Casimir inequalities for a spin-(½, 1, ½, 1) Heisenberg strip with four sites and one triangle per cell

Each cell n ∈ ℤ has spins aₙ, bₙ, cₙ and dₙ of lengths ½, 1, ½ and 1 (ħ = 1), and

H = Σₙ [aₙ·bₙ + bₙ·cₙ + aₙ·cₙ + cₙ·dₙ + dₙ·aₙ₊₁].

Bound the ground-state energy per cell, e, in exact rationals by adding angular momenta.

Bounds and percentage ranges are rounded outwards (lower ends down, upper ends up), but a fraction's decimal after ≈ is rounded to the nearest. The gap and percentages come from the printed bounds.

Averaged over n, let x = ⟨aₙ·bₙ + bₙ·cₙ⟩/2, y = ⟨aₙ·cₙ⟩ and z = ⟨cₙ·dₙ + dₙ·aₙ₊₁⟩/2, so that e = 2x + y + 2z. A block here is two groups of spins, with one coupling inside each and one between them. The pairs in a group of total length A add up to [A(A + 1) − Σs(s + 1)]/2, and groups of lengths A ≥ B have a scalar product in [−B(A + 1), AB]. A block's lowest level, averaged over its images under the lattice's symmetries, is a linear inequality on the means, and a linear program combines these.

Single bonds give x ≥ −1, y ≥ −3/4 and z ≥ −1, so e ≥ −2 − 3/4 − 2 = −19/4 = −4.75.

Blocks of three spins:
- With a₁ + c₁ of length 0 or 1, b₁·(a₁ + c₁) + 2 a₁·c₁ is at least 0 − 3/2 = −3/2 or −2 + 1/2 = −3/2, so x + y ≥ −3/4 (the last optimum had −7/4).
- c₁·(b₁ + d₁) ≥ −½×(2 + 1), so x + z ≥ −3/2 (was −2).
Then e = (x + y) + (x + z) + z ≥ −3/4 − 3/2 − 1 = −13/4 = −3.25. An optimal point is x = −1/2, y = −1/4, z = −1. Such blocks of four, five or six gain nothing in x, y and z alone.

Bring in the uncoupled p = ⟨bₙ·dₙ + dₙ·bₙ₊₁⟩/2 and q = ⟨aₙ·dₙ + dₙ·cₙ₊₁⟩/2, which must cancel in the end:
- With a₁ + b₁ + d₁ of length ½, 3/2 or 5/2, 5 c₁·(a₁ + b₁ + d₁) + a₁·b₁ + a₁·d₁ + b₁·d₁ is at least −15/4 − 2 = −23/4, −25/4 − 1/2 = −27/4 or −35/4 + 2 = −27/4, so 6x + 5y + 5z + p + q ≥ −27/4.
- With a₁ + b₁ of length ½ or 3/2, −3 d₁·(a₁ + b₁) + 2 a₁·b₁ is at least −3/2 − 2 = −7/2 or −9/2 + 1 = −7/2, so 2x − 3p − 3q ≥ −7/2.
Then e = (1/5)(6x + 5y + 5z + p + q) + (2/3)(x + z) + (1/15)(2x − 3p − 3q) + (1/3)z ≥ −27/20 − 1 − 7/30 − 1/3 = −35/12 ≈ −2.9167. An optimal point is x = −1/2, y = 1/12, z = −1, p = 1, q = −1/6.

Bring in the uncoupled r = ⟨dₙ·dₙ₊₁⟩, which must cancel in the end:
- With b₁ + d₁ of length 0, 1 or 2, 4 c₁·(b₁ + d₁) + b₁·d₁ is at least 0 − 2 = −2, −4 − 1 = −5 or −6 + 1 = −5, so 4x + 4z + p ≥ −5.
- With d₁ + a₂ and c₂ + d₂ of lengths (½, ½), (½, 3/2), (3/2, ½) or (3/2, 3/2), −3 (d₁ + a₂)·(c₂ + d₂) + d₁·a₂ + 3 c₂·d₂ is at least −3/4 − 1 − 3 = −19/4, −9/4 − 1 + 3/2 = −7/4, −9/4 + 1/2 − 3 = −19/4 or −27/4 + 1/2 + 3/2 = −19/4, so −3y + 4z − 6q − 3r ≥ −19/4.
- With d₁ + d₂ of length 0, 1 or 2, −2 b₂·(d₁ + d₂) + d₁·d₂ is at least 0 − 2 = −2, −2 − 1 = −3 or −4 + 1 = −3, so −4p + r ≥ −3.
Then e = (13/60)(6x + 5y + 5z + p + q) + (1/6)(4x + 4z + p) + (1/60)(2x − 3p − 3q) + (1/36)(−3y + 4z − 6q − 3r) + (5/36)z + (1/12)(−4p + r) ≥ −117/80 − 5/6 − 7/120 − 19/144 − 5/36 − 1/4 = −23/8 = −2.875. An optimal point is x = −7/16, y = 0, z = −1, p = 3/4, q = 1/8, r = 0.

All two-group blocks of up to six among seven consecutive spins (ordered a₁, b₁, c₁, d₁, a₂, …), with 15 unknowns, give e ≥ −2.8648 from 11 inequalities, a separate certificate that is not printed. The uncoupled p, q and r were picked with hindsight, by trying subsets of the means in this program's certificate.

From above, take products of blocks in which two groups at full length are coupled to their least total spin. The projection theorem gives the moments, and a bond between blocks has their product. Periods of 1 and 2 cells were searched.
- Single spins, repeated every cell: point a₁, c₁ up and b₁, d₁ down. Then x = −1/2, y = 1/4 and z = −1/2, so e ≤ −7/4 = −1.75.
- Pairs, repeated every cell: couple b₁ with a₁ to total spin ½, pointing up, so that ⟨a₁·b₁⟩ = −1, ⟨bᶻ₁⟩ = 2/3 and ⟨aᶻ₁⟩ = −1/6; likewise d₁ with c₁, pointing up. Then x = (−1 − 1/9)/2 = −5/9, y = 1/36 and z = (−1 − 1/9)/2 = −5/9, so e ≤ −79/36 ≈ −2.1944.
- Up to five spins, repeated every cell: couple b₁ + d₁ (spin 2) with c₁ + a₂ (spin 1) to total spin 1, pointing up, so that, for example, ⟨b₁·c₁⟩ = −3/4, ⟨bᶻ₁⟩ = 3/4 and ⟨cᶻ₁⟩ = −1/4. Then x = (−3/16 − 3/4)/2 = −15/32, y = 1/16 and z = −3/4, so e ≤ −19/8 = −2.375.

Numerically, locally translation-invariant density matrices on 9 spins certify e ≥ −2.75717 (0.7 s for the best cluster tried), and a matrix-product state of bond dimension 32 certifies e ≤ −2.75674 (0.5 s). The gap between the rational bounds −2.8648 (from all two-group blocks) and −19/8 is 0.490, about 18% of |e| ≈ 2.75674. By the numerical bounds, the rational lower bound's own error is 21 to 23% of that gap.

The matrix-product state has x = −0.648, y = 0.107, z = −0.784, p = 0.795, q = −0.181 and r = 0.473 (uncertified). Its excess over −23/8 is the sum of each inequality's slack times its multiplier:

inequality | slack | multiplier | product
6x + 5y + 5z + p + q ≥ −27/4 | 0.091 | 13/60 | 0.020
4x + 4z + p ≥ −5 | 0.067 | 1/6 | 0.011
2x − 3p − 3q ≥ −7/2 | 0.362 | 1/60 | 0.006
−3y + 4z − 6q − 3r ≥ −19/4 | 0.960 | 1/36 | 0.027
z ≥ −1 | 0.216 | 5/36 | 0.030
−4p + r ≥ −3 | 0.293 | 1/12 | 0.024

These products, from the rounded means, add up to 0.118.

With coupling J on the z bonds, e = 2x + y + 2Jz. Leaving out the uncoupled pairs, the inequalities above give:

J | optimal x, y, z | e ≥
0 to 1/2 | −1, 1/4, −1/2 | −7/4 − J
1/2 to 4 | −1/2, −1/4, −1 | −5/4 − 2J